Magnetization steps of spins 1 on a closed ladder of 7 rungs with crossed diagonals

All 14 sites have spin s = 1. H = Σ J Sᵢ·Sⱼ over 35 bonds:
J = 2 on 1–8, 2–9, 3–10, 4–11, 5–12, 6–13, 7–14
J = 1 on the path 1–2–…–14, 1–7, 1–9, 1–14, 2–8, 2–10, 3–9, 3–11, 4–10, 4–12, 5–11, 5–13, 6–12, 6–14, 7–13, 8–14
Bound the lowest energy E(S) of each total spin. With M the total Sᶻ, which M are provably the ground state's in H − hM?

Bounds on E(S) are rounded outwards (lower ones down, upper ones up). Gaps, steps and percentages come from the printed numbers.

The polarized state has E(14) = 28×1 + 7×2 = 42. A magnon Σ uᵢS⁻ᵢ lowers this by ε if εuᵢ = Σⱼ J sⱼ(uᵢ − uⱼ). Here Σⱼ J sⱼ is 6 on every site, which leads to ε(ε − 8)⁷(ε³ − 14ε² + 56ε − 56)² = 0. The largest ε is 8 (7-fold). With each spin split into 2s spins 1/2, magnons are bosons whose hard cores and SᶻSᶻ repulsion (J > 0) only raise the energy, so E(14 − k) ≥ 42 − 8k, and ε is the saturation field. A mode with this ε has u = 1 on {1} and −1 on {8}, and 0 elsewhere. Others live on {3,10} and {5,12}. No bond joins these sets, so the bound is attained for k ≤ 3, and M jumps by at least 3 at h = 8.

For S = 7, split H − 4M into solvable pieces and their symmetry images, whose minima add up to a lower bound. S(A) sums the spins on the sites A. M′ is a piece's own M:
  0.5 S(1,2,8,9)² − 2M′ is least at spin 1: 0.5×2 − 2×1 = −1 [7 images]
Bonds in several pieces get their full J: 2×1 = 2 on 1–8 (and bonds equivalent by symmetry). The pieces' fields total 2×2 = 4 on every site. Subtract the squares' s(s+1) terms, 28. The sum is −7×1 − 28 = −35, so at M = S, E(S) ≥ −35 + 4S.

A moment bound minimizes ⟨H⟩ requiring only ⟨O†O⟩ ≥ 0 for spin polynomials O of a given degree (at degree 3, scalars and vectors on connected sites), and that S² acts as S(S+1) in the moments used. From degree 2 it also uses two facts about a sector's lowest state: ⟨[H, Sᵢ·Sⱼ×Sₖ]⟩ = 0, and ⟨[O, [H, O]]⟩ ≥ 0 for O = Σ c Sᵢ·Sⱼ. At S = 7 the sizes are 4 (<0.1 s), 59 (0.1 s) and 235 (0.3 s) moments. Certified bounds on E(S), with the pieces retuned for each S:
S | multiplets | magnons ≥ | pieces ≥ | degree 1 ≥ | degree 2 ≥ | degree 3 ≥ | trial ≤
13 | 13 | 34.000 | 34.000 | 23.999 | 33.285 | 33.797 | 34.000
12 | 91 | 26.000 | 26.000 | 16.571 | 25.142 | 25.736 | 26.000
11 | 441 | 18.000 | 18.000 | 9.714 | 17.571 | 17.880 | 18.000
10 | 1638 | 10.000 | 11.000 | 3.428 | 10.571 | 10.759 | 11.001
9 | 4914 | 2.000 | 5.000 | −2.286 | 4.142 | 4.348 | 5.001
8 | 12,285 | −6.000 | −1.000 | −7.429 | −1.715 | −1.545 | −0.999
7 | 26,091 | −14.000 | −7.000 | −12.001 | −7.001 | −7.001 | −6.999
6 | 47,619 | −22.000 | −11.000 | −16.001 | −11.715 | −11.538 | −10.999
5 | 75,075 | −30.000 | −15.000 | −19.429 | −15.858 | −15.657 | −14.999
4 | 102,102 | −38.000 | −19.000 | −22.286 | −19.429 | −19.241 | −18.999
3 | 118,482 | −46.000 | −22.000 | −24.572 | −22.429 | −22.158 | −21.999
2 | 113,841 | −54.000 | −24.000 | −26.286 | −24.858 | −24.428 | −23.999
1 | 83,097 | −62.000 | −26.000 | −27.429 | −26.707 | −26.325 | −25.999
0 | 30,537 | −70.000 | −28.000 | −28.001 | −28.001 | −28.001 | −27.999

Relative to the spectrum's width, about 42 + 27.999 = 69.999, the worst gaps to the trial energies are 60% for magnons (at S = 0), mere rounding for pieces, 14% for degree 1 (at S = 13), 1.2% for degree 2 (at S = 2) and 0.94% for degree 3 (at S = 5).

M = S is lowest wherever its trial energy − hS is below the lower bound − hS′ of every other spin S′. That proves these steps below saturation:
  M = 0 between h = 0 and −26 + 27.999 = 1.999
  M = 3 between h = −21.999 + 24 = 2.001 and −19 + 21.999 = 2.999
  M = 4 between h = −18.999 + 22 = 3.001 and −15 + 18.999 = 3.999
  M = 7 between h = −6.999 + 11 = 4.001 and −1 + 6.999 = 5.999
  M = 10 between h = 11.001 − 5 = 6.001 and 18 − 11.001 = 6.999
  M = 11 between h = 18 − 11 = 7 and 26 − 18 = 8
The widest of these, at M = 0, spans 25% of the saturation field. The table leaves M = 1, 2, 5, 6, 8 and 9 undecided.